The valence population of F in triplet OF⁺ from density matrices under an energy cap

OF⁺ has a bond of 1.23 Å, with z pointing from O to F. Ĥ is the Coulomb Hamiltonian of 12 electrons (4 more are frozen) in 8 orbitals: 3σ² 4σ² 5σ² 1π⁴ 2π² of Hartree–Fock (ROHF) in cc-pVTZ, and the virtual combination closest to the STO-3G space. Its rounded integrals define a finite-basis problem, not the continuum one. Energies are in mEh, with totals counted from E(ROHF) = −173.745 Eh. The spin-averaged Fock levels are 3σ −2261 (65% on F), 4σ −1703 (61% on O), 5σ −1240 (53% on O), 1π −1214 (88% on F), 2π −751 (89% on O) and 6σ 0.4 (51% on O). Percentages are uncertified weights of orbitals on atoms and, below, of vectors in excitations i → a of the ROHF determinant (only the largest are listed).

ψ is the lowest of 96 ³A₂ states (in C₂v), and A is the valence population of F, the number of electrons in its atomic orbitals. Operators are projected on these states. Atomic orbitals are the valence STO-3G functions, projected on the active orbitals and Löwdin-orthogonalized. Enclose ⟨A⟩ in ψ by semidefinite programs over the 352 elements of the spin-averaged one- and two-electron density matrices, given the electron number N, the spin S and an upper bound U on the energy. Only the mean of S² is imposed, which is weaker than working in the state of largest S_z. Bounds are rounded outwards. Widths are taken from the printed bounds; other table entries, intermediate steps and diagnostics use unrounded values.

The one-electron matrix of A has the rounded eigenvalues 0 (×4), 1 (×4). Filling the unrounded ones from either end with 7 up spins and 5 down spins gives A₋ = 4 ≤ A ≤ A₊ = 8. Shell by shell, ROHF gives 2×0.6538 (3σ) + 2×0.3853 (4σ) + 2×0.4671 (5σ) + 4×0.8850 (1π) + 2×0.1150 (2π) ≈ 6.782. Every state has ⟨O†O⟩ ≥ 0 for O ~ aa (D), a†a† (Q) and a†a (G), and ⟨O†O + OO†⟩ ≥ 0 for aaa (T1) and a†aa (T2). For O ~ a†a that keep its spin and spatial symmetry, the eigenstate ψ also obeys 8 Brillouin equations ⟨[Ĥ, O]⟩ = 0 (B) and, being the lowest, stability, ⟨[O†, [Ĥ, O]]⟩ ≥ 0 (St). So ⟨A⟩ lies between the extremes of A over all density matrices that pass these tests and have ⟨Ĥ⟩ ≤ U; no gap is needed. With U = −86.02, from full CI, verified dual solutions give these intervals, whose widths are in units of 0.0948, the distance from ROHF's 6.7825 to the uncertified true 6.6877:
conditions | largest block | seconds | energy ≥ | ⟨A⟩ | width
D and occupations ≤ 2 | 16 | 0.098 | −14152 | [A₋, A₊] | 42
DQ | 16 | 0.15 | −401 | [5.74, 7.10] | 14
DQG | 24 | 0.41 | −93.9 | [6.54, 6.81] | 2.8
DQG + B | 24 | 0.32 | −93.9 | [6.62, 6.74] | 1.3
DQG + T1 + T2 | 160 | 6.9 | −88.2 | [6.61, 6.75] | 1.5
DQG + T1 + T2 + B | 160 | 6.4 | −88.2 | [6.655, 6.709] | 0.57

B removes 56% of the DQG width. It cannot raise the energy bound, since the relaxed set is closed under orbital rotations. T1 and T2 take the distance from that bound to U from 7.88 to 2.18, for which a square-root law predicts a width of 0.27×√(2.18/7.88) ≈ 0.14; it is 0.14. Keeping occupations between 0 and 2, DQG + B gives [6.61, 6.74] without D, [6.31, 6.87] without Q and [5.98, 6.80] without G.

On states of this N and S, with the squares O†O sorted by O's spin, the DQG certificates read, with rounded multipliers, A − 6.54 ⪰ 0.00832(U − Ĥ) + squares, whose mean in ψ includes 67% from singlet G, 16% from singlet Q and 8.5% from triplet Q; and 6.81 − A ⪰ 0.00795(U − Ĥ) + squares, whose mean in ψ includes 57% from singlet G, 21% from singlet Q and 10% from triplet Q. DQG's extreme one-electron density matrices (uncertified) differ most in:
element | of A | at the minimum | in ψ | at the maximum
1π–2π | 0.319 | −0.157 | −0.096 | −0.040
2π (one orbital) | 0.115 | 1.061 | 1.032 | 1.019
1π (one orbital) | 0.885 | 1.938 | 1.967 | 1.980
3σ–6σ | 0.316 | 0.004 | 0.024 | 0.046
The minimum has |⟨[Ĥ, O]⟩| = 170 for the rotation of 5σ into 6σ, and a violated doublet T2 condition, led by a†(6σ) a(6σ) a(6σ). The maximum has |⟨[Ĥ, O]⟩| = 180 for the rotation of 5σ into 6σ, and a violated doublet T2 condition, led by a†(2π) a(5σ) a(6σ).

Looser caps give these intervals, beside the extremes over genuine states under the same cap:
cap U | all ³A₂ states (uncertified) | DQG | DQG + B | DQG + B + St
none | – | [A₋, A₊] | [4.04, 7.85] | [5.16, 7.21]
0 (ROHF) | [6.25, 7.09] | [6.22, 7.11] | [6.44, 6.85] | [6.44, 6.84]
−82.4 (CISD) | [6.60, 6.77] | [6.52, 6.84] | [6.60, 6.75] | [6.60, 6.75]
−86.02 (full CI) | [6.6847, 6.6908] | [6.54, 6.81] | [6.62, 6.74] | [6.62, 6.74]

Under the ROHF cap, DQG + B gives a narrower interval than perfect knowledge of which density matrices belong to states would. With no cap, B and St leave 51% of DQG's interval, and B alone 95%. The ROHF value, 6.7825, is first excluded by DQG + B, and DQG + T1 + T2 + B proves that correlation in this space lowers ⟨A⟩ by 0.073 to 0.128. The net charge on F, 7 − ⟨A⟩, lies in [0.291, 0.345].